A wire network of nine cells at flux 1/8 per square

· 1 2 3 ·
· · 4 4 5
· 6 4 7 7
8 9 9 7 ·

Equal digits mark the unit squares of one cell, and thin wires follow the cells' outlines. With f = 1/8 flux quanta per square, bound the lowest eigenvalue λ of (−i d/ds − a)², where a is the vector potential along a wire and junctions are Kirchhoff. In a superconductor, λ sets the Little–Parks shift of Tc.

Bounds are rounded outwards (lower ones down, upper ones up). Percentages come from the printed bounds.

From the picture's lower left corner, the junctions are at A(2, 4), B(3, 4), C(2, 3), D(3, 3), E(4, 3), F(2, 2), G(4, 2), H(5, 2), I(1, 1), J(2, 1), K(3, 1), L(1, 0), M(3, 0). A ring of length P whose flux is δ from an integer costs at least (2πδ/P)². Share out each wire's kinetic energy among rings:

cells enclosed | wires | P | flux | level | share | share×level ≥
1 | AC AC′ | 4 | 1/8 | π²/256 | 1/2 | 0.0192
3 | BD BE DE | 4 | 1/8 | π²/256 | 1/5 | 0.0077
5 | EG EH GH | 4 | 1/8 | π²/256 | 1/2 | 0.0192
6 | FI FJ IJ | 4 | 1/8 | π²/256 | 3/10 | 0.0115
7 | GH GK HM KM | 8 | 3/8 | 9π²/1024 | 3/10 | 0.0260
8 | IL IL′ | 4 | 1/8 | π²/256 | 1/2 | 0.0192
9 | IJ IL JK KM LM | 6 | 1/4 | π²/144 | 1/10 | 0.0068
1, 2 | AB AC′ BD CD | 6 | 1/4 | π²/144 | 3/10 | 0.0205
2, 3 | AB AC BE CD DE | 6 | 1/4 | π²/144 | 1/5 | 0.0137
2, 4 | AB AC BD CF DE EG FJ GK JK | 10 | 1/2 | π²/100 | 1/10 | 0.0098
3, 4 | BD BE CD CF EG FJ GK JK | 10 | 1/2 | π²/100 | 1/10 | 0.0098
4, 5 | CD CF DE EH FJ GH GK JK | 10 | 1/2 | π²/100 | 1/10 | 0.0098
4, 6 | CD CF DE EG FI GK IJ JK | 10 | 1/2 | π²/100 | 1/10 | 0.0098
5, 7 | EG EH GK HM KM | 10 | 1/2 | π²/100 | 1/10 | 0.0098
6, 9 | FI FJ IL JK KM LM | 8 | 3/8 | 9π²/1024 | 1/5 | 0.0173
8, 9 | IJ IL′ JK KM LM | 8 | 3/8 | 9π²/1024 | 3/10 | 0.0260
1, 2, 3 | AB AC′ BE CD DE | 8 | 3/8 | 9π²/1024 | 1/10 | 0.0086
1, 2, 4, 6, 7, 8, 9 | AB AC′ BD CF DE EG FI GH HM IL′ LM | 20 | 3/2 | π²/400 | 1/10 | 0.0024
2, 3, 4, 5, 6, 7, 9 | AB AC BE CF EH FI HM IL LM | 16 | 3/2 | π²/256 | 1/5 | 0.0077
3, 4, 5, 6, 7, 8, 9 | BD BE CD CF EH FI HM IL′ LM | 18 | 3/2 | π²/324 | 1/10 | 0.0030

No wire's shares may exceed 1 in all, and each wire collects share×level from every ring through it. The phase θ is for later.

wire | cells beside it | ℓ | θ = 2πf∫x dy | share used | cost per probability
AB | 2 | 1 | 0 | 1 | 0.0205 + 0.0137 + 0.0098 + 0.0086 + 0.0024 + 0.0077 = 0.0627
AC | 1, 2 | 1 | −π/2 | 1 | 0.0192 + 0.0137 + 0.0098 + 0.0077 = 0.0504
AC′ | 1 | 3 | −π/4 | 1 | 0.0192 + 0.0205 + 0.0086 + 0.0024 = 0.0507
BD | 2, 3 | 1 | −3π/4 | 9/10 | 0.0077 + 0.0205 + 0.0098 + 0.0098 + 0.0024 + 0.0030 = 0.0532
BE | 3 | 2 | −π | 9/10 | 0.0077 + 0.0137 + 0.0098 + 0.0086 + 0.0077 + 0.0030 = 0.0505
CD | 2, 4 | 1 | 0 | 1 | 0.0205 + 0.0137 + 0.0098 + 0.0098 + 0.0098 + 0.0086 + 0.0030 = 0.0752
CF | 4 | 1 | −π/2 | 4/5 | 0.0098 + 0.0098 + 0.0098 + 0.0098 + 0.0024 + 0.0077 + 0.0030 = 0.0523
DE | 3, 4 | 1 | 0 | 9/10 | 0.0077 + 0.0137 + 0.0098 + 0.0098 + 0.0098 + 0.0086 + 0.0024 = 0.0618
EG | 4, 5 | 1 | −π | 1 | 0.0192 + 0.0098 + 0.0098 + 0.0098 + 0.0098 + 0.0024 = 0.0608
EH | 5 | 2 | −5π/4 | 1 | 0.0192 + 0.0098 + 0.0098 + 0.0077 + 0.0030 = 0.0495
FI | 6 | 2 | −π/4 | 1 | 0.0115 + 0.0098 + 0.0173 + 0.0024 + 0.0077 + 0.0030 = 0.0517
FJ | 4, 6 | 1 | −π/2 | 4/5 | 0.0115 + 0.0098 + 0.0098 + 0.0098 + 0.0173 = 0.0582
GH | 5, 7 | 1 | 0 | 1 | 0.0192 + 0.0260 + 0.0098 + 0.0024 = 0.0574
GK | 4, 7 | 2 | −3π/4 | 4/5 | 0.0260 + 0.0098 + 0.0098 + 0.0098 + 0.0098 + 0.0098 = 0.0750
HM | 7 | 4 | −9π/4 | 4/5 | 0.0260 + 0.0098 + 0.0024 + 0.0077 + 0.0030 = 0.0489
IJ | 6, 9 | 1 | 0 | 4/5 | 0.0115 + 0.0068 + 0.0098 + 0.0260 = 0.0541
IL | 8, 9 | 1 | −π/4 | 1 | 0.0192 + 0.0068 + 0.0173 + 0.0077 = 0.0510
IL′ | 8 | 3 | 0 | 1 | 0.0192 + 0.0260 + 0.0024 + 0.0030 = 0.0506
JK | 4, 9 | 1 | 0 | 1 | 0.0068 + 0.0098 + 0.0098 + 0.0098 + 0.0098 + 0.0173 + 0.0260 = 0.0893
KM | 7, 9 | 1 | −3π/4 | 1 | 0.0260 + 0.0068 + 0.0098 + 0.0173 + 0.0260 = 0.0859
LM | 9 | 2 | 0 | 1 | 0.0068 + 0.0173 + 0.0260 + 0.0024 + 0.0077 + 0.0030 = 0.0632

The cheapest wire bounds the whole, so λ ≥ 0.0489, set by HM. From above, London's trial state has constant modulus. If its phase winds (0, 0, 0, 1, 0, 0, 0, 0, 0) times around the cells, its loop currents 2πj obey Kirchhoff's equations, with lengths as resistances and winding − flux as the source:

4j₁ − j₂ = −1/8
−j₁ + 4j₂ − j₃ − j₄ = −1/8
−j₂ + 4j₃ − j₄ = −1/8
−j₂ − j₃ + 8j₄ − j₅ − j₆ − 2j₇ − j₉ = 1 − 3/8
−j₄ + 4j₅ − j₇ = −1/8
−j₄ + 4j₆ − j₉ = −1/8
−2j₄ − j₅ + 8j₇ − j₉ = −3/8
4j₈ − j₉ = −1/8
−j₄ − j₆ − j₇ − j₈ + 6j₉ = −1/4

Thus j ≈ (−0.04086, −0.03845, −0.03028, 0.04234, −0.03250, −0.03462, −0.04733, −0.04520, −0.05580), and Σj×(right side) ≈ 0.08590. Times 4π², over the total length 33, this gives λ ≤ 0.1028. The windings (0, 0, 0, 0, 0, 0, 1, 0, 0) give the next-lowest value, 0.1412.

Solving on each wire gives an exact count. The levels below k² number Σ⌊kℓ/π⌋ plus the negative pivots of the Hermitian matrix with diagonal Σ cot kℓ and off-diagonals −Σexp(iθ)/sin kℓ.

Here every kℓ is below π, so only the pivots count.

k | pivots, A to M | count
0.3037 | 7.16, 6.26, 7.07, 5.48, 5.61, 5.16, 5.67, 1.27, 7.87, 4.44, 4.80, 1.46, 0.0076 | 0
0.3038 | 7.15, 6.26, 7.07, 5.48, 5.61, 5.15, 5.66, 1.27, 7.87, 4.44, 4.80, 1.46, −0.0029 | 1

The count gives 0.092233 ≤ λ ≤ 0.092295. The rings reach 53% of that upper bound, and London's exceeds it by 11%.

The three methods at this and other fields:

flux f | rings' bound, best shares | λ | London's bound | windings
1/12 | 0.0299 | 0.0682 to 0.0683 | 0.0915 | (0, 0, 0, 1, 0, 0, 0, 0, 0)
1/8 | 0.0517 | 0.092233 to 0.092295 | 0.103 | (0, 0, 0, 1, 0, 0, 0, 0, 0)
1/6 | 0.0616 | 0.129 to 0.130 | 0.145 | (0, 0, 0, 1, 0, 0, 1, 0, 0)
1/4 | 0.0562 | 0.145 to 0.146 | 0.185 | (0, 0, 0, 1, 0, 0, 1, 0, 1)
1/3 | 0.0345 | 0.137 to 0.138 | 0.259 | (0, 1, 0, 1, 0, 0, 1, 0, 1)
5/12 | 0.0565 | 0.173 to 0.174 | 0.370 | (0, 1, 0, 2, 0, 0, 1, 0, 1)
1/2 | 0.100 | 0.203 to 0.204 | 0.441 | (0, 1, 0, 2, 0, 0, 2, 0, 1)